Bounds on the lowest ²E and ⁴A₂ levels of He₄⁵⁺ (right-angled pyramid, R = 1.25 bohr)

Three electrons move in the continuum around fixed nuclei: He(2), He(3) and He(4) are each a distance R from He(1), in three perpendicular directions, where R = 1.25. In atomic units Ĥ = h₁ + h₂ + h₃ + 1/r₁₂ + 1/r₁₃ + 1/r₂₃, with h = −∇²/2 − 2/r_He(1) − 2/r_He(2) − 2/r_He(3) − 2/r_He(4). Energies omit the nuclear repulsion, 3·4/1.25 + 3·4/1.7678 ≈ 16.388. The point group is C3v, with He(1) at (0, 0, −0.54), He(2) at (1.02, 0, 0.18), He(3) at (−0.51, 0.88, 0.18) and He(4) at (−0.51, −0.88, 0.18). In each of the sectors ²E (transforming like x) and ⁴A₂ (transforming like y(3x² − y²)), the levels are E₀ ≤ E₁ ≤ …, with each multiplet counted once. Enclose E₀.

Bounds are rounded outwards (lower ones and ρ down, upper ones up). Percentage gaps come from the printed numbers.

The simplest bound unites the centres. With the hydrogen-like g_A = −∇²/2 − 8/r_A, h = (1/4)g_He(1) + (1/4)g_He(2) + (1/4)g_He(3) + (1/4)g_He(4), so dropping the repulsion and filling each g's shells gives at least −72 for doublets (1s² 2s) and −48 for quartets (1s 2s 2p). The states of h below −1.69 are counted by the eigenvalues above 1 of its Birman–Schwinger kernel. Expanding that in 2024 Sturmians, with a bound on the rest, shows that eigenvalue number 27 is at most 0.959, so there are only 26: 9×a₁ + 8×e + a₂. Gaussian orbitals |i⟩ approximate those, and 3×a₁ + 2×e more allow for correlation. Bounds on their residuals prove h ≥ Σ eᵢ|i⟩⟨i| − 1.69(1 − P), where P projects on all 33. These are the main ones used below, with their radius about the centre of charge, their mean inverse distance from each kind of centre (which shows where they sit) and their e:

orbital | √⟨r²⟩ | ⟨1/r_He(1)⟩ | ⟨1/r_He(2)⟩ | e
1a₁ | 0.870 | 1.73 | 0.96 | −7.177
1e | 1.20 | 0.85 | 1.14 | −5.546
2a₁ | 1.15 | 1.54 | 0.91 | −5.088
2e | 1.6 | 0.75 | 0.75 | −3.421
3e | 1.7 | 0.70 | 0.63 | −3.011

Without repulsion a configuration has its bare energy, the sum of its e. Bazley's projection restores part of the repulsion: by Cauchy–Schwarz, 1/r₁₂ is at least the operator that is (Q r₁₂ Q)⁻¹ on a set Q of orbital pairs and 0 elsewhere. One use of it is to split Ĥ into pairs, as half the sum of hᵢ + hⱼ + 2/rᵢⱼ. Each term is then above −11.370 (³E) as a triplet and −12.382 (¹A₁) as a singlet. That gives (3/4)(−11.370 − 12.382) ≥ −17.814 for doublets, which have on average 3/2 pairs of each kind, and (3/2)(−11.370) ≥ −17.055 for quartets, whose three pairs are all triplets. With the three projected repulsions kept together, a state with an electron outside P is only known to lie above the other two electrons' bound plus that electron's −1.69. That is a ceiling on the bounds, at −13.315 − 1.69 = −15.005 for doublets and −12.035 − 1.69 = −13.725 for quartets. With all pairs in Q, the sectors with the lowest bounds are:

sector | lowest configuration | bare | configurations | E₀ ≥
²E | (1a₁)² 1e | −7.177 − 7.177 − 5.546 = −19.900 | 3990 | −17.401
²A₁ | (1a₁)² 2a₁ | −7.177 − 7.177 − 5.088 = −19.442 | 2214 | −16.840
²A₂ | 1a₁ (1e)² | −7.177 − 5.546 − 5.546 = −18.269 | 1774 | −15.948
⁴A₂ | 1a₁ (1e)² | −7.177 − 5.546 − 5.546 = −18.269 | 891 | −16.309
⁴E | 1a₁ 1e 2a₁ | −7.177 − 5.546 − 5.088 = −17.811 | 1815 | −15.757
⁴A₁ | 1a₁ 1e 2e | −7.177 − 5.546 − 3.421 = −16.144 | 935 | −14.337

The next bare energies in ²E are 1a₁ (1e)² at −18.269, 1a₁ 1e 2a₁ at −17.811 and (1a₁)² 2e at −17.775. The next bare energies in ⁴A₂ are (1e)² 2a₁ at −16.180, 1a₁ 1e 2e at −16.144 and 1a₁ 1e 3e at −15.734. With Q limited to pairs of the lowest orbitals (33 s in all), the ceiling and the first two levels' bounds are:

orbitals | ²E ceiling | E₀ ≥ | E₁ ≥ | ⁴A₂ ceiling | E₀ ≥ | E₁ ≥
3 | −15.108 | −17.580 | −17.172 | −13.956 | −16.423 | −15.615
4 | −15.078 | −17.547 | −16.810 | −13.769 | −16.418 | −15.501
5 | −15.056 | −17.515 | −16.788 | −13.756 | −16.397 | −15.488
8 | −15.049 | −17.491 | −16.371 | −13.749 | −16.372 | −15.071
13 | −15.040 | −17.457 | −16.105 | −13.738 | −16.340 | −14.328
18 | −15.034 | −17.447 | −16.094 | −13.735 | −16.333 | −14.326
26 | −15.032 | −17.441 | −16.086 | −13.733 | −16.328 | −14.317
29 | −15.024 | −17.424 | −16.070 | −13.729 | −16.317 | −14.310
33 | −15.005 | −17.401 | −16.054 | −13.725 | −16.309 | −14.290

For a normalized ψ of K symmetrized correlated Gaussians, λ = ⟨Ĥ⟩ is an upper bound and r = (Ĥ − λ)ψ is the residual. If λ < ρ ≤ E₁, then (Ĥ − E₀)(Ĥ − ρ) ≥ 0, which gives Temple's E₀ ≥ λ − ‖r‖²/(ρ − λ). Even with half its kinetic energy, h is certified to stay above −9.5. So with T the electrons' kinetic energy and any s > 0, Ĥ + c ≥ (T + s)/2 for c = 28.5 + s/2. Dividing the product by Ĥ + c discounts the residual's short wavelengths, and gives the weighted bound E₀ ≥ λ − μ(ρ + c)/(ρ − λ) for a certified μ ≥ 2⟨r|(T + s)⁻¹|r⟩. Both norms are rounded up far enough to cover the rounding of λ.

²E has ρ = −16.054, s = 5 and c = 31:

K | λ | ‖r‖² | μ | Temple's bound | weighted bound | seconds
2 | −16.807 | 14.6 | 0.590 | −36.2 | −28.518 | 0.3
4 | −17.081 | 12.1 | 0.295 | −28.9 | −21.375 | 0.6
8 | −17.202 | 10.5 | 0.154 | −26.35 | −19.207 | 1.6
16 | −17.258 | 6.54 | 0.0621 | −22.69 | −18.029 | 4.3
32 | −17.283 | 4.68 | 0.0251 | −21.10 | −17.589 | 16
64 | −17.2920 | 3.01 | 0.00786 | −19.73 | −17.3869 | 68
128 | −17.2948 | 1.57 | 0.00232 | −18.57 | −17.3228 | 240

In the last row ρ − λ = 1.2408, so the weighted bound subtracts 0.00232·14.946/1.2408 ≤ 0.0280.

⁴A₂ has ρ = −14.29, s = 5 and c = 31:

K | λ | ‖r‖² | μ | Temple's bound | weighted bound | seconds
2 | −16.000 | 14.9 | 0.350 | −24.72 | −19.421 | 0.3
4 | −16.164 | 11.1 | 0.155 | −22.09 | −17.547 | 0.7
8 | −16.221 | 8.29 | 0.0641 | −20.52 | −16.776 | 1.8
16 | −16.246 | 4.76 | 0.0184 | −18.68 | −16.404 | 4.8
32 | −16.2534 | 2.61 | 0.00482 | −17.59 | −16.2945 | 19
64 | −16.2552 | 1.25 | 0.00123 | −16.892 | −16.2657 | 71
128 | −16.25568 | 0.772 | 0.000271 | −16.649 | −16.25799 | 290

In the last row ρ − λ = 1.96568, so the weighted bound subtracts 0.000271·16.71/1.96568 ≤ 0.00231.

Here are the lower bounds together. In brackets is each one's gap to the best upper bound, relative to the ionization energy (the ion's ground energy, from a separate trial function, less this level's upper bound: −13.262 + 17.294 = 4.032 for ²E) and the mean electron repulsion (1.936 for ⁴A₂).

method | ²E | ⁴A₂
united centres | −72 (1357%) | −48 (1640%)
bare | −19.900 (65%) | −18.269 (104%)
pairs | −17.814 (13%) | −17.055 (41%)
Bazley, 33 orbitals | −17.401 (2.6%) | −16.309 (2.8%)
Temple | −18.57 (32%) | −16.649 (20%)
weighted | −17.3228 (0.69%) | −16.25799 (0.12%)
E₀ ∈ | [−17.3228, −17.2948] | [−16.25799, −16.25568]

⁴A₂ − ²E is in [1.03681, 1.06712], and the first row whose bound on ⁴A₂ proves that order is "pairs". Adding at least 16.388 for the centres puts ²E above −0.935, at least 5.065 above separated ground-state He⁺ + He⁺ + He⁺ + He²⁺ (−2 − 2 − 2 = −6). Adding at least 16.388 for the centres puts ⁴A₂ above 0.130, at least 6.130 above separated ground-state He⁺ + He⁺ + He⁺ + He²⁺. The lowest doublet is ²E, as the same methods give ²A₁ ≥ −16.840 and ²A₂ ≥ −15.948. The lowest quartet is ⁴A₂, as the same methods give ⁴E ≥ −15.757 and ⁴A₁ ≥ −14.337. The last trial functions have these means, which are not bounds (Σ runs over the electrons or their pairs, and equivalent centres are averaged):

state | kinetic energy | r₁₂ | Σ1/rᵢⱼ | Σ1/r_He(1) | Σ1/r_He(2)
²E | 6.454 | 1.52 | 2.407 | 3.875 | 3.067
⁴A₂ | 7.658 | 1.73 | 1.936 | 3.215 | 3.237